Using the spin of an open shell in a 2-RDM bound: 5 electrons in 6 orbitals of KAl⁻ at 2.69 Å

KAl⁻, with its nuclei 2.69 Å apart along z. We keep 5 electrons in 6 localized ROHF/def2-SVP orbitals of the doublet, and freeze the other 28. Filled in the mean field: 1 = σ(K–Al), 2 = σ′(K–Al). Half filled: 3 = px(Al). Empty: 4 = σ*′(K–Al), 5 = py(Al), 6 = σ*(K–Al).

H = Σ h_pq E_pq + ½ Σ (pq|rs)(E_pq E_rs − δ_qr E_ps), where E_pq = a_p†a_q + b_p†b_q, and a and b annihilate up and down electrons. Our bounds are for this finite model, defined by these rounded integrals, with h_pq = h_qp, (pq|rs) = (qp|rs) = (rs|pq) and all others zero. Repulsion integrals under 2 were replaced by their mean field. All energies are in millihartree.
h11 = −1192, h22 = −616, h33 = −914, h44 = −803, h55 = −942, h66 = −560, h12 = 36, h14 = 62, h16 = 96, h24 = 194, h26 = −37, h46 = −99
(11|11) = 340, (11|22) = 166, (11|33) = 291, (11|44) = 267, (11|55) = 317, (11|66) = 192, (22|22) = 144, (22|33) = 155, (22|44) = 162, (22|55) = 157, (22|66) = 145, (33|33) = 279, (33|44) = 227, (33|55) = 265, (33|66) = 179, (44|44) = 236, (44|55) = 242, (44|66) = 174, (55|55) = 323, (55|66) = 183, (66|66) = 158
(12|12) = 19, (13|13) = 60, (14|14) = 52, (15|15) = 69, (16|16) = 19, (23|23) = 6, (24|24) = 42, (25|25) = 6, (26|26) = 14, (34|34) = 12, (35|35) = 16, (36|36) = 11, (45|45) = 14, (46|46) = 20, (56|56) = 8
(11|12) = −21, (11|14) = −20, (11|16) = −47, (11|24) = −78, (11|26) = 12, (11|46) = 39, (22|14) = −6, (22|16) = −9, (22|24) = −9, (33|12) = −14, (33|14) = −17, (33|16) = −29, (33|24) = −59, (33|26) = 14, (33|46) = 29, (44|12) = −13, (44|14) = −12, (44|16) = −31, (44|24) = −52, (44|46) = 24, (55|12) = −23, (55|14) = −12, (55|16) = −37, (55|24) = −69, (55|26) = 13, (55|46) = 34, (66|14) = −16, (66|16) = −14, (66|24) = −18, (66|26) = 3, (66|46) = 7
(12|14) = −26, (12|24) = 16, (12|46) = −4, (13|34) = −6, (13|36) = 4, (14|16) = 13, (14|24) = −6, (14|26) = −3, (14|46) = −7, (15|25) = −9, (15|45) = −3, (15|56) = −5, (16|24) = 11, (16|46) = −8, (23|34) = −7, (23|36) = 3, (24|26) = −8, (24|46) = −22, (25|45) = −7, (26|46) = 6, (34|36) = 2, (45|56) = 3

How cheaply can we narrow the window on the energy E of the lowest doublet, and how much comes from its spin alone? The variational 2-RDM (two-electron reduced density matrix) lower bound, or bootstrap, is a semidefinite program. Its unknowns are the one- and two-body moments (expectation values), and it minimizes ⟨H⟩ under conditions that the true state meets. The moments that it finds, the minimizer, need not be those of any state. They can be taken real, and averaged over spin rotations and the changes of orbitals' signs that leave H unchanged. For an open shell, averaging over rotations makes the program smaller but the bound weaker. We start with the sum rules ⟨N⟩ = 5, ⟨E_pq N⟩ = 5⟨E_pq⟩ and ⟨S²⟩ = ¾, and with ⟨O†O⟩ ≥ 0 for every O that removes two electrons (the P condition), adds two (Q) or moves one (G). Our plan from the start is to take the state with Sz = S in place of the average over rotations. In the first step we compare that with some cheap conditions, and then we set a target for the gap. At each later step we try further conditions, going on to larger ones, up to a limit, if none gains much. We shortlist them by their results, and from that list keep the cheapest that meets the target, or else the cheapest that gains at least half as much as the best.

For orbital 1, say, α1 = a1†a1, β1 = b1†b1, α1′ = 1 − α1, n1 = E11, m1 = 2 − n1, q1 = n1 − 1, S1 is its spin, and z1 and s1 project on zero and single occupation. A configuration lists the number of electrons in each orbital. The upper bound comes from a trial state, here the lowest doublet eigenvector, at −2624.54. Its main configurations, with their weights rounded down, are 221000 86.6%, 201200 5.0%, 211100 3.9%, 021020 1.7%, 021200 0.51%, 201101 0.46%. Numbers are computed in floating point unless they are called proved. Proved bounds are rounded outwards. Unproved energies and gains can be off by 1 in their last digit, as we round them so that they add up. Working uses the printed numbers, an expectation value given without working uses the unrounded moments, and a 0 may be a small number rounded.

Step 1. P, Q and G give −2634.63, which leaves a gap of 10.09. We show a few of the moments, rounded, in units of 10⁻⁴. We mostly pick ones that differ a lot from the trial state's, or that a test below depends on.
moment | meaning | trial state | minimizer
n5 | electrons in py(Al) | 444 | 1309
z2 | σ′(K–Al) empty | 581 | 789
S1·S3 | spin correlation of σ(K–Al) and px(Al) | 3 | 245
S1·S5 | spin correlation of σ(K–Al) and py(Al) | 0 | 114
S2·S3 | spin correlation of σ′(K–Al) and px(Al) | −312 | −684
S3·S5 | spin correlation of px(Al) and py(Al) | 0 | 326
E42 | an electron from σ′(K–Al) to σ*′(K–Al) | −909 | −682
Against the trial state, the minimizer changes the terms of H that move no electrons by +14.8. Among the others, it saves most on moving an electron from σ′(K–Al) to σ*′(K–Al) (−6.9), then a pair from σ(K–Al) to σ*′(K–Al) (−5.2), then a pair from σ(K–Al) to py(Al) (−5.0).

In this step we search separately for inequalities that involve the total spin, and reserve up to two numbered tests for them, even if other kinds of test promise more. To find the other numbered tests, we scan thousands of simple inequalities and equations at the minimizer, and pick a few that it breaks, favouring short ones with a large estimated gain. For contrast, we sometimes add one that it meets.

(1) Let T = S2 + S6, the spin of σ′(K–Al) and σ*(K–Al), and R = S − T. They must couple to spin ½, so T·S = ½(S² + T² − R²) is 0 if T² = 0, and otherwise has these ranges: T² = ¾, −¼ to ¾; T² = 2, −½ to 1. So T² + 3 T·S ≥ 0.
⟨T²⟩ = ⟨¾ s2 + ¾ s6 + 2 S2·S6⟩ = ¾(784) + ¾(252) + 2(−42) = 693
⟨T·R⟩ = ⟨S1·S2 + S2·S3 + S2·S4 + S2·S5 + S1·S6 + S3·S6 + S4·S6 + S5·S6⟩ = −132 + (−684) + (−130) + (−289) + (−48) + (−23) + (−111) + (−37) = −1454
With T·S = T² + T·R, ⟨T² + 3 T·S⟩ = ⟨4 T² + 3 T·R⟩ = 4(693) + 3(−1454) = −1590, which is impossible. The trial state gives 495.

(2) While σ(K–Al) holds one electron, the other orbitals have spin 0 or 1, to make ½ in all. Then S1·S = ½(S² + S1² − (S − S1)²) is ¾ or −¼. So S1·S ≤ ¾ s1.
⟨S1·S⟩ = ⟨¾ s1 + S1·S2 + S1·S3 + S1·S4 + S1·S5 + S1·S6⟩ = ¾(115) + (−132) + 245 + 90 + 114 + (−48) ≈ 355
⟨¾ s1 − S1·S⟩ = ¾(115) − 355 ≈ −269, which is impossible. The trial state gives 53. Mixing in 269/322 ≈ 84% of the trial state would repair it, so alone it can close at most that much of the gap.

(3) The spin of px(Al) can couple to σ(K–Al) only while that holds one electron, and S1·S3 is −¾ in a singlet and ¼ in a triplet. So S1·S3 ≤ ¼ s1.
⟨¼ s1 − S1·S3⟩ = ¼(115) − 245 ≈ −216, which is impossible. The trial state gives 17.3.

Erdahl's T1 condition is ⟨O†O + OO†⟩ ≥ 0 for any sum O of products of three annihilators. The three-body terms cancel. T2 is like T1, but for products of a creator followed by two annihilators. Braces limit O to some orbitals. Three sets in braces give the orbitals for each of O's three factors. Doublet or quartet limits O to that spin. We can ask that a few orbitals have a positive reduced density matrix, with only the electron numbers and spins that the other orbitals can complete. Its higher moments are new unknowns, shared with any other condition on those orbitals.
A condition's cost is its number of Lagrange multipliers: one for an equation or inequality, and r(r + 1)/2 for each spin block with r rows, which makes 2034 for P, Q and G. Its least eigenvalue is that of its matrix at the current minimizer, in the moments' units, with a row for each distinct product of operators. Its gain is the rise in the bound when we add it and solve again. A density matrix has a row for each allowed state. Higher moments are chosen to make the least eigenvalue as large as possible, even where kept conditions share them.
Instead of averaging over rotations, we can take the member |ψ⟩ of the multiplet with Sz = S. Its up and down moments are then separate unknowns, the sum rules say that N↑ − 3, N↓ − 2 and S₊ = Σ a_p†b_p annihilate it, and each block has one change in Sz instead of one spin.
To search for good orbitals for a type of condition, we estimate the gains of many choices, solve with up to three of the most promising, and list the best. Other candidates may just take the orbitals of a numbered test. In all we solve with 12 conditions, and list 9.
condition | cost | least eigenvalue | gain
(3) alone | 1 | – | 1.28
(2) alone | 1 | – | 1.32
(1) for every choice of orbitals | 15 | – | 0.27
(3) for every choice of orbitals | 30 | – | 2.28
quartet T1 | 210 | −208 | 0.63
quartet T2 on {1,2,4,6}†{1,3,4}{2,3,4} | 300 | −359 | 2.68
density matrix of {1,2,4,5} | 846 | −8.1 | 4.86
T1 on {1,2,4,5,6} | 875 | −296 | 4.63
P, Q and G for Sz = S | 5772 | – | 5.81
Taking Sz = S gains most in this table, but we put a low cap on the others' cost. Adding all of T1 instead would gain 6.18 at a cost of 2695. As planned, we take Sz = S from now on, and the gap falls to 4.28. We set a target of 0.5.

Step 2.
moment | meaning | trial state | minimizer
n5 | electrons in py(Al) | 444 | 913
z1 | σ(K–Al) empty | 266 | 360
α3 − β3 | spin density of px(Al) | 9528 | 9263
α5 − β5 | spin density of py(Al) | 0 | 321
E42 | an electron from σ′(K–Al) to σ*′(K–Al) | −909 | −678

The negative eigenvalues of the whole T1 matrix, over spin orbitals, add up to −3046 in those units, with most weight on products of the orbitals 145 (16%), 125 (6%), 156 (5%) and 234 (5%). Those of T2 add up to −13711, led by 1†14 (4%), 2†15 (4%), 4†24 (4%) and 1†12 (4%).

(4) In a doublet, the spins of px(Al) and py(Al) are correlated equally along every axis, since 3 S3z S5z − S3·S5 has spin 2, which can't couple ½ to ½.
⟨3 S3z S5z − S3·S5⟩ = ⟨½ α3α5 − ½ β3α5 − ½ α3β5 + a3†b5†b3a5 + ½ β3β5⟩ = ½(331) − ½(186) − ½(201) + (−56) + ½(19) = −74.5, which is impossible.

(5) W = S1·S2 − S1·S5 vanishes unless σ(K–Al) has an unpaired electron. If only orbital 2 has one too, W ≥ −¾, and if only 5 has, W ≥ −¼. If both have, W is 0 in the quartet and ±½√3 in the doublets. So, rounding down, W ≥ −⅞ s1.
⟨⅞ s1 + S1·S2 − S1·S5⟩ = ⅞(76) + (−81) − 33 = −47.5, which is impossible. The trial state gives 46. So alone it can close at most 47.5/93.5 ≈ 51% of the gap.

Spin-resolved P, Q and G count only the part of O|ψ⟩ whose spin equals its Sz = M ≥ 0. With O′ = [S₊, O] and O″ = [S₊, O′], its squared norm is ⟨O†O⟩ − ⟨O′†O′⟩/(2M + 2) + ⟨O″†O″⟩/(2(2M + 2)(2M + 3)). The quadrupole sum rules say that all two-body operators of spin 2 have zero expectation in a doublet.
We solve with 14 conditions, and list 10.
condition | cost | least eigenvalue | gain
(5) alone | 1 | – | 0.07
(5) for every choice of orbitals | 120 | – | 0.08
quadrupole sum rules | 120 | – | 0.42
density matrix of {1,2,4} | 218 | – | 1.36
T1 on {1,2,4,5} | 620 | −150 | 1.18
spin-resolved Q | 786 | −143 | 0.15
spin-resolved P | 786 | −123 | 0.14
T2 on {1,2,6}†{1}{2,4,6} | 846 | −105 | 1.13
T1 on {4,5}{1,4,5}{2,4,5,6} | 926 | −160 | 1.12
spin-resolved G | 3294 | −264 | 0.70
We keep the density matrix of {1,2,4}, and the gap falls to 2.92.

Step 3.
moment | meaning | trial state | minimizer
s3 | px(Al) singly occupied | 10000 | 9849
m1n4 | holes in σ(K–Al) times electrons in σ*′(K–Al) | 378 | 759
α3 − β3 | spin density of px(Al) | 9528 | 9224
α5 − β5 | spin density of py(Al) | 0 | 169
E42 | an electron from σ′(K–Al) to σ*′(K–Al) | −909 | −772

The negative eigenvalues of T1 add up to −2206, led by 145 (18%), 125 (6%), 235 (5%) and 335 (5%). Those of T2 add up to −9427, led by 5†16 (4%), 1†12 (3%), 2†15 (3%) and 1†14 (3%).

(6) In a doublet, the spins of σ′(K–Al) and σ*′(K–Al) are correlated equally along every axis, since 3 S2z S4z − S2·S4 has spin 2, which can't couple ½ to ½.
⟨3 S2z S4z − S2·S4⟩ = ⟨−½ α2′α4 + ½ β2′α4 + ½ α2′β4 + a2†b4†b2a4 − ½ β2′β4⟩ = −½(883) + ½(825) + ½(573) + (−15) − ½(606) = −60.5, which is impossible.

(7) X = α4 + β5 − α1′ takes integer values, so X(X − 1) ≥ 0.
⟨½X(X − 1)⟩ = ⟨α1′ − α1′α4 − α1′β5 + α4β5⟩ = 346 − 248 − 235 + 93 = −44, which is impossible. The trial state gives 16.5. So alone it can close at most 44/60.5 ≈ 73% of the gap.

We solve with 21 conditions, and list 12. From a long list like this one we also drop some at random, but never the best of all.
condition | cost | least eigenvalue | gain
(7) alone | 1 | – | 0.05
quadrupole sum rules | 120 | – | 0.49
density matrix of {1,2,5} | 218 | – | 0.49
T1 on {1}{2,4,5}{1,2,4,5} | 252 | −100 | 0.40
T1 on {1,2,4,5} | 620 | −120 | 0.52
T1 on {1,2,4,6} | 620 | −78 | 0.63
spin-resolved P | 786 | −84 | 0.11
spin-resolved Q | 786 | −59 | 0.06
T2 on {2,4,5}†{3}{2,4,5} | 846 | −132 | 0.14
T2 on {1,2,4,6}†{5}{1,2,4} | 1488 | −95 | 0.46
T1 on {1,2,4,5,6} | 2660 | −138 | 1.61
spin-resolved G | 3294 | −227 | 0.52
We keep T1 on {1,2,4,5,6}, and the gap falls to 1.31.

Step 4.
moment | meaning | trial state | minimizer
q3 | excess electrons in px(Al) | 0 | −95
s3 | px(Al) singly occupied | 10000 | 9868
α3 − β3 | spin density of px(Al) | 9528 | 9321
α5 − β5 | spin density of py(Al) | 0 | 105
E61 | an electron from σ(K–Al) to σ*(K–Al) | 350 | 427
Against the trial state, the minimizer changes the terms of H that move no electrons by +2.62. Among the others, it saves most on moving an electron from σ(K–Al) to σ*(K–Al) (−0.77), then two electrons from σ(K–Al) and σ′(K–Al) to σ*′(K–Al) and σ*(K–Al) (−0.63), then a pair from σ(K–Al) to σ*′(K–Al) (−0.47).

The negative eigenvalues of T1 add up to −219, led by 123 (12%), 135 (9%), 234 (7%) and 124 (7%). Those of T2 add up to −1811, led by 1†12 (7%), 1†14 (5%), 1†13 (5%) and 1†16 (5%).

(8) In a doublet, the spins of σ(K–Al) and px(Al) are correlated equally along every axis, since S1·S3 − 3 S1z S3z has spin 2, which can't couple ½ to ½.
⟨S1·S3 − 3 S1z S3z⟩ = ⟨½ α1′α3 − ½ β1′α3 − ½ α1′β3 − a1†b3†b1a3 + ½ β1′β3⟩ = ½(254) − ½(280) − ½(70) − (−7) + ½(48) = −17, which is impossible.

(9) The spin of σ(K–Al) can't pair fully with σ′(K–Al) and σ*(K–Al) at once. They have spin j ≤ 1, and its product with a spin ½ is at least −(j + 1)/2. So S1·(S2 + S6) ≥ −s1.
⟨s1 + S1·S2 + S1·S6⟩ = 78 + (−30) + (−40) = 8, so it holds. The trial state gives 32.

T2′ extends T2 by letting each of its two squares add its own single annihilators, on any of the same orbitals, to O.
We solve with 15 conditions, and list 12.
condition | cost | least eigenvalue | gain
quadrupole sum rules | 120 | – | 0.18
density matrix of {1,2,6} | 218 | – | 0.30
T1 on {1,2,4,6} | 620 | 0 | 0.00
spin-resolved P | 786 | −33 | 0.05
spin-resolved Q | 786 | −19 | 0.01
T1 on {1,2,3,4,6} | 2660 | −28 | 0.06
spin-resolved G | 3294 | −84 | 0.23
T2 on {1,2,3,4}†{1,3}{3,4,6} | 4580 | −40 | 0.20
all of T1 | 8610 | −30 | 0.14
T2′ on {1,2,4,6} | 9912 | −36 | 0.68
T2 on {1,3,6}†{1,2,3,4}{1,3,4,6} | 10830 | −40 | 0.32
T2 on {1,3,4,6}†{1,2,3}{2,3,4,6} | 14904 | −51 | 0.36
The last addition has cut the gain of T1 on {1,2,4,6} from 0.63 to 0.00. We keep T2′ on {1,2,4,6}, and the gap falls to 0.63.

Step 5.
moment | meaning | trial state | minimizer
s3 | px(Al) singly occupied | 10000 | 9937
m2n5 | holes in σ′(K–Al) times electrons in py(Al) | 127 | 314
α3 − β3 | spin density of px(Al) | 9528 | 9442
α5 − β5 | spin density of py(Al) | 0 | 56
E41² | a pair from σ(K–Al) to σ*′(K–Al) | −1353 | −1439

The negative eigenvalues of T1 add up to −213, led by 123 (15%), 234 (12%), 223 (8%) and 134 (6%). Those of T2 add up to −1099, led by 3†23 (4%), 3†34 (4%), 4†34 (3%) and 5†15 (3%).

(10) In a doublet, the spins of σ′(K–Al) and px(Al) are correlated equally along every axis, since S2·S3 − 3 S2z S3z has spin 2, which can't couple ½ to ½.
⟨S2·S3 − 3 S2z S3z⟩ = ⟨½ α2′α3 − ½ β2′α3 − ½ α2′β3 − a2†b3†b2a3 + ½ β2′β3⟩ = ½(803) − ½(630) − ½(29) − 212 + ½(266) = −7, which is impossible.

We solve with 15 conditions, and list 12.
condition | cost | least eigenvalue | gain
quadrupole sum rules | 120 | – | 0.13
density matrix of {1,2,5} | 218 | – | 0.08
spin-resolved Q | 786 | −14 | 0.01
spin-resolved P | 786 | −27 | 0.04
density matrices of {1,2,3}, {1,2,5}, {1,3,4} and {4,5,6} | 872 | – | 0.08
spin-resolved G | 3294 | −75 | 0.13
T2 on {1,2,3,4}†{1,2}{2,3,4} | 4580 | −15 | 0.01
all of T1 | 8610 | −47 | 0.10
T2 on {1,2,3,4,5} | 33350 | −45 | 0.09
T2′ on {1,2,3,4,6} | 36960 | −85 | 0.29
T2 on {1,2,3,4,5}†{1,2,3,4,5,6}{1,2,3,4,5,6} | 70980 | −61 | 0.24
T2′ on {1,2,3,4,5}†{1,2,3,4,5,6}{1,2,3,4,5,6} | 77256 | −125 | 0.57
We keep the quadrupole sum rules, and the gap falls to 0.50.

That meets the target, to these digits. All three spin-resolved conditions and the quadrupole sum rules, in place of our additions, would leave 3.17. Leaving out each addition in turn would lose 0.00, 0.42, 0.63 and 0.13. For comparison, P, Q and G for Sz = S would leave 1.50 with all of T1 at a cost of 8610, or 0.04 with all of T2′ at a cost of 109632.

For the conditions that we kept, the Lagrange multipliers write H as a constant plus terms with nonnegative expectation values (a sum-of-squares certificate, too long to print). Rounding them and the trial state, checking in exact arithmetic and rounding the result outwards proves −2625.05 ≤ E ≤ −2624.54. Strictly, that window is slightly wider than the target.
Evaluating the certificate in the trial state shows where the remaining gap is, rounded so as to add up: 0.03 in P, 0.21 in Q, 0.06 in G, 0.12 in T1 on {1,2,4,5,6} and 0.08 in T2′ on {1,2,4,6}. The other conditions have under 0.01 each.